The equation of state of the depleted Kondo model on a chain with triangles and three sites per cell

Spin-½ electrons move on an infinite one-dimensional lattice with sites A, B and C in each cell. Each site i of kind B or C also has a localized spin ½, labelled i′. Each cell's bonds, with the far end's cell offset in brackets, are of four types:
  α: A–B, A–C
  β: B–C
  γ: B–B(1), C–C(1)
  δ: B–C(1)
Coordination numbers are 2 for A, and 5 for B and C.

  H = −Σ_bonds t T_ij + Σ_sites J_K S_i·S_i′,

with T_ij = Σ_σ (c†_iσ c_jσ + h.c.), n_i = n_i↑ + n_i↓ and S_i the spin at i. Here t = 1; J_K = 0 on A; J_K = −2 on B and C. Let e(n) be the ground-state energy per site at n electrons per site. What do bounds on it prove about the chemical potential, the charge gap at n = 5/3 and phase separation?

Bounds are rounded outwards (lower ones down, upper ones up), the lines' intercepts down and trial values Φ up; a tiny safety margin can shift even round values. Percentages come from the printed numbers.

Lower bounds come from Anderson's argument. In a symmetry-averaged state equivalent terms have equal means, so one cell of H − μ Σ n_i has the same mean as any cluster operator h with the same total coefficient for each type of term. That mean is at least the lowest level of h over all particle numbers, or the sum of these if several clusters share h. The equivalent sites are B ~ C. The coefficients are optimized on the sites B0 C0 C1 (I) and A0 B0 C0 (II), and then on B0 A1 B1 C1 C2, there with T_ij and S_i·S_j allowed on further pairs, in 0.7 s a point. Sites are named by position, so B1 is site B of cell 1. Upper bounds are from matrix-product states of bond dimension up to 56. The gap between the two is given relative to the energy that the upper bound gains over uncorrelated sites, filled at random so as to minimize just the on-site terms.

At n = 5/3, with sites numbered from 1 as listed, the coefficients on three sites, at μ = 2.83, round to
  h on I = −0.65 T_12 − 2 T_23 − T_13 − 0.58 S_1·S_1′ − 1.39 S_2·S_2′ − 1.81 S_3·S_3′ − 0.43 n_1 − 1.76 n_2 − 2.71 n_3.
  h on II = −2(T_12 + T_13)/2 − 0.35 T_23 − 0.22(S_2·S_2′ + S_3·S_3′)/2 − 2.83 n_1 − 0.76(n_2 + n_3)/2.
With 0, 1, 2, … electrons the lowest levels are about 0.00, −5.02, −9.40, −9.86, −10.081, −10.078, −9.80 on I; 0.00, −3.55, −7.08, −7.140, −7.182, −7.183, −7.180 on II. The proved minima give e ≥ [−10.0806 − 7.1834 + 2.83 × 5]/3 = −1.038.

The table's other lower bounds, including all those on 5 sites, come from separate certificates that are not shown. Unless stated otherwise, what follows uses the better lower bound in each row. Each certificate holds at every density, as a line of slope μ below e(n).
n | lower bound, 3 sites | lower bound, 5 sites | upper bound | uncorrelated sites | gap | the better bound's line
1/6 | −0.819 | −0.819 | −0.731 | −0.083 | 14% | −0.001 − 4.908n
1/3 | −1.569 | −1.524 | −1.245 | −0.167 | 26% | −0.124 − 4.202n
2/3 | −2.703 | −1.919 | −1.651 | −0.333 | 20% | −1.77 − 0.224n
1 | −2.511 | −1.894 | −1.585 | −0.333 | 25% | −2.062 + 0.168n
4/3 | −1.876 | −1.746 | −1.390 | −0.333 | 34% | −4.26 + 1.885n
5/3 | −1.038 | −1.002 | −0.865 | −0.167 | 20% | −5.669 + 2.8n
11/6 | −0.524 | −0.524 | −0.485 | −0.083 | 9.7% | −6.277 + 3.138n
Exactly, e(0) = 0 and e(2) = 0.

Since e is convex, its slopes on either side of n lie between those of any chords to a lower and a higher density. The best chords give:
  n = 1/6: μ ≥ (−0.819 − 0)/(1/6) ≥ −4.92 and μ ≤ (−1.245 + 0.819)/(1/6) ≤ −2.55
  n = 1/3: μ ≥ (−1.524 − 0)/(1/3) ≥ −4.58 and μ ≤ (−1.651 + 1.524)/(1/3) ≤ −0.38
  n = 2/3: μ ≥ (−1.919 + 1.245)/(1/3) ≥ −2.03 and μ ≤ (−1.390 + 1.919)/(2/3) ≤ 0.80
  n = 1: μ ≥ (−1.894 + 1.651)/(1/3) ≥ −0.73 and μ ≤ (−1.390 + 1.894)/(1/3) ≤ 1.52
  n = 4/3: μ ≥ (−1.746 + 1.651)/(2/3) ≥ −0.15 and μ ≤ (−0.485 + 1.746)/0.5 ≤ 2.53
  n = 5/3: μ ≥ (−1.002 + 1.390)/(1/3) ≥ 1.16 and μ ≤ (0 + 1.002)/(1/3) ≤ 3.01
  n = 11/6: μ ≥ (−0.524 + 0.865)/(1/6) ≥ 2.04 and μ ≤ (0 + 0.524)/(1/6) ≤ 3.15
The charge gap at n = 5/3, the jump of the slope, is at most 3.01 − 1.16 = 1.85. Chords cannot show that it is positive.

If two densities coexist, e is linear between them. That rules out these pairs, and any that enclose them:
  1/6 and 2/3: mixed with weights 2/3 and 1/3, they have energy at least −1.186, but e(1/3) ≤ −1.245;
  1/3 and 4/3: mixed with weights 2/3 and 1/3, they have energy at least −1.598, but e(2/3) ≤ −1.651;
  2/3 and 5/3: mixed with weights 1/3 and 2/3, they have energy at least −1.308, but e(4/3) ≤ −1.390;
  1 and 11/6: mixed with weights 1/5 and 4/5, they have energy at least −0.798, but e(5/3) ≤ −0.865;
  4/3 and 2: mixed with weights 1/4 and 3/4, they have energy at least −0.437, but e(11/6) ≤ −0.485.

At a given μ the density minimizes e − μn. A line a + sn and a trial value Φ of e − μn then require a + (s − μ)n ≤ Φ.
  At μ = −3.5 the state with n = 1/6 reaches −0.147, so n ≥ (−0.147 + 0.001)/(−4.908 + 3.5) ≥ 0.10 and n ≤ (−0.147 + 1.770)/(−0.224 + 3.5) ≤ 0.50.
  At μ = −1.5 the state with n = 1/3 reaches −0.745, so n ≥ (−0.745 + 0.124)/(−4.202 + 1.5) ≥ 0.22 and n ≤ (−0.745 + 2.062)/(0.168 + 1.5) ≤ 0.79.
  At μ = 0 the state with n = 2/3 reaches −1.651, so n ≥ (−1.651 + 0.124)/(−4.202) ≥ 0.36 and n ≤ (−1.651 + 4.260)/1.885 ≤ 1.39.
  At μ = 1.5 the state with n = 4/3 reaches −3.390, so n ≥ (−3.390 + 2.062)/(0.168 − 1.5) ≥ 0.99 and n ≤ (−3.390 + 5.669)/(2.8 − 1.5) ≤ 1.76.